Stretching zero-point energy of (E)-3-penten-2-one

Consider the 8 bonds to hydrogen of (E)-3-penten-2-one (SMILES C/C=C/C(C)=O), with the dihedral O–C–C–C near 0°, leaving out all other motion: 1 and 2 are C–H (1.103 Å, a = 1.93 Å⁻¹); 3 is C–H (1.098 Å, a = 1.91 Å⁻¹); 4 is C–H (1.096 Å, a = 1.93 Å⁻¹); 5 is C–H (1.098 Å, a = 1.92 Å⁻¹); 6 and 7 are C–H (1.104 Å, a = 1.95 Å⁻¹); 8 is C–H (1.100 Å, a = 1.93 Å⁻¹). With Δrᵢ a bond's extension and aᵢ its Morse parameter, let xᵢ = aᵢΔrᵢ ∈ ℝ, pᵢ = −i∂/∂xᵢ and yᵢ = 1 − exp(−xᵢ). Wilson's kinetic matrix and B3LYP/def2-SVP force constants, rounded and without couplings under 0.4%, give symmetric matrices g and f. In cm⁻¹, H = p·gp + y·fy, with

p·gp = 67.5(p₁² + p₂² + p₄² + p₈²) + 66.1p₃² + 66.8p₅² + 68.9(p₆² + p₇²) − 3p₁p₂ − 3.5(p₁p₃ + p₂p₃) − 2.9p₆p₇ − 3.3(p₆p₈ + p₇p₈),
y·fy = 35400(y₁² + y₂²) + 37600y₃² + 36900y₄² + 37300y₅² + 34300(y₆² + y₇²) + 36000y₈² + 330y₁y₂ + 520y₆y₇.

Bound its lowest eigenvalue E. All claims are about this model, not about experiment.

Bounds, including any figure marked "at least", are rounded outwards (lower ones down, upper ones up); within lower bounds, ε and d·η/2 are rounded up, and the bonds' energies down. The percentages below come from the printed numbers.

Uncoupled, each bond would be a Morse oscillator with energy √(gᵢᵢfᵢᵢ) − gᵢᵢ/4, in all 2·1528.926 + 1559.977 + 1561.336 + 1561.793 + 2·1520.068 + 1541.971 = 12323.065. Since |2gᵢⱼpᵢpⱼ| ≤ ε(gᵢᵢpᵢ² + gⱼⱼpⱼ²) for ε = |gᵢⱼ|/√(gᵢᵢgⱼⱼ), and likewise for f, paying for the cross terms leaves the shares (0.95, 0.95, 0.946, 1, 1, 0.953, 0.953, 0.95) of the gᵢᵢ and (0.995, 0.995, 1, 1, 1, 0.992, 0.992, 1) of the fᵢᵢ. So E ≥ 2·1486.85 + 1517.71 + 1561.33 + 1561.79 + 2·1478.3 + 1503.34 = 12074.47, and with one quantum in bond 6 the next level is at least 14932.58.

Completing a square with any vector field F(x) gives p·gp ≥ div F − F·g⁻¹F. Take F = N(y − η) for a matrix N with diagonal d, so that div F = Σdᵢ(1 − yᵢ), and put η = f⁻¹d/2. What remains is a quadratic form, and

E ≥ tr N − d·η/2 whenever f − Nᵀg⁻¹N ⪰ 0.

For N = diag(1511.2, 1511.2, 1535, 1578.2, 1578.4, 1507.6, 1507.6, 1520.8) that matrix has the pivots 1530, 1280, 4.47, 0.515, 4.39, 1280, 1120, 12.4, and E ≥ 12250 − 130.29. The choice N = √(gf) makes the matrix vanish. Its trace is half the sum of the harmonic frequencies 3022.9, 3034.8, 3095.0, 3118.5, 3147.4, 3156.4, 3157.0, 3181.3, which before their rounding is at least 12456.638. It has d = (1545.52, 1545.52, 1576.23, 1578.21, 1578.49, 1537.02, 1537.02, 1558.62) and η = (0.0217, 0.0217, 0.0210, 0.0214, 0.0212, 0.0222, 0.0222, 0.0216), whose unrounded values give d·η/2 ≤ 134.725.

From above, take the product of exp(−bᵢ(1 − mᵢ)xᵢ + bᵢyᵢ), with b = (22.9, 22.9, 23.85, 23.38, 23.63, 22.31, 22.31, 23.09) and means ⟨y⟩ = m = (0.0217, 0.0217, 0.021, 0.0214, 0.0212, 0.0222, 0.0222, 0.0217). Its energy is 6094.01 (kinetic) + 6094.72 (variances) + 134.76 (m·fm). Ritz's method multiplies it by polynomials in y. Each distance below is to the best opposite bound, 12321.925811 or 12321.925813, relative to the anharmonic correction 134.725.

method | bound | distance | time
N diagonal | ≥ 12119.71 | 150% | 30 ms
N on bonds that meet (20 entries) | ≥ 12321.913 | 0.0095% | 30 ms
N full (64 entries) | ≥ 12321.913 | 0.0095% | 10 ms
degree 0 (1 function) | ≤ 12323.5 | 1.2% | 40 ms
degree 2 (45 functions) | ≤ 12321.950 | 0.018% | 40 ms
degree 4 (495 functions) | ≤ 12321.925852 | 3.0×10⁻⁵% | 60 ms
degree 6 (3003 functions) | ≤ 12321.925813 | 1.5×10⁻⁶% | 100 ms

Temple's inequality, with the variance 0.002433 at degree 6 and the next level's bound 14932.58, gives E ≥ 12321.925811. That beats the full N. So 12321.925811 ≤ E ≤ 12321.925813 for (E)-3-penten-2-one, and the uncoupled value is too high by at least 1.1.

Forcing some entries of N to zero, and maximizing its trace again, shows what the 5 kinds of pair with the largest |NᵢⱼNⱼᵢ| are worth; the loss is the fall in the lower bound. Couplings are relative to the geometric mean of the diagonal, and the correlation of the y's is the Ritz state's.

pairs | bonds | in g | in f | correlation | loss
(1,3) (2,3) | C–H, C–H | −0.026 | 0 | −0.013 | 57
(6,8) (7,8) | C–H, C–H | −0.024 | 0 | −0.012 | 52
(1,2) | C–H, C–H | −0.022 | 0.005 | −0.013 | 27
(6,7) | C–H, C–H | −0.021 | 0.008 | −0.014 | 20
(1,4) (2,4) | C–H, C–H | 0 | 0 | 0.000 | <0.3

For other masses, recalculate the full N, and the Ritz value at degree 6 with b and m adapted to the new g. A deuteron on bond 1 makes g₁₁ = 36.37 and 11918.258 ≤ E ≤ 11918.272. A deuteron on bond 3 makes g₃₃ = 35.61 and 11909.848 ≤ E ≤ 11909.862. A deuteron on bond 4 makes g₄₄ = 36.37 and 11909.955 ≤ E ≤ 11909.968. A deuteron on bond 5 makes g₅₅ = 35.99 and 11909.755 ≤ E ≤ 11909.767. A deuteron on bond 6 makes g₆₆ = 37.12 and 11920.621 ≤ E ≤ 11920.635. A deuteron on bond 8 makes g₈₈ = 36.37 and 11914.844 ≤ E ≤ 11914.858. In this model deuterium therefore prefers bond 5 (C–H), by at least 0.081 cm⁻¹.

Gaps and ratios use the printed bounds unless stated. Intermediate decimals and uncertified values are each rounded from full precision. The final lower bound is from Temple's inequality.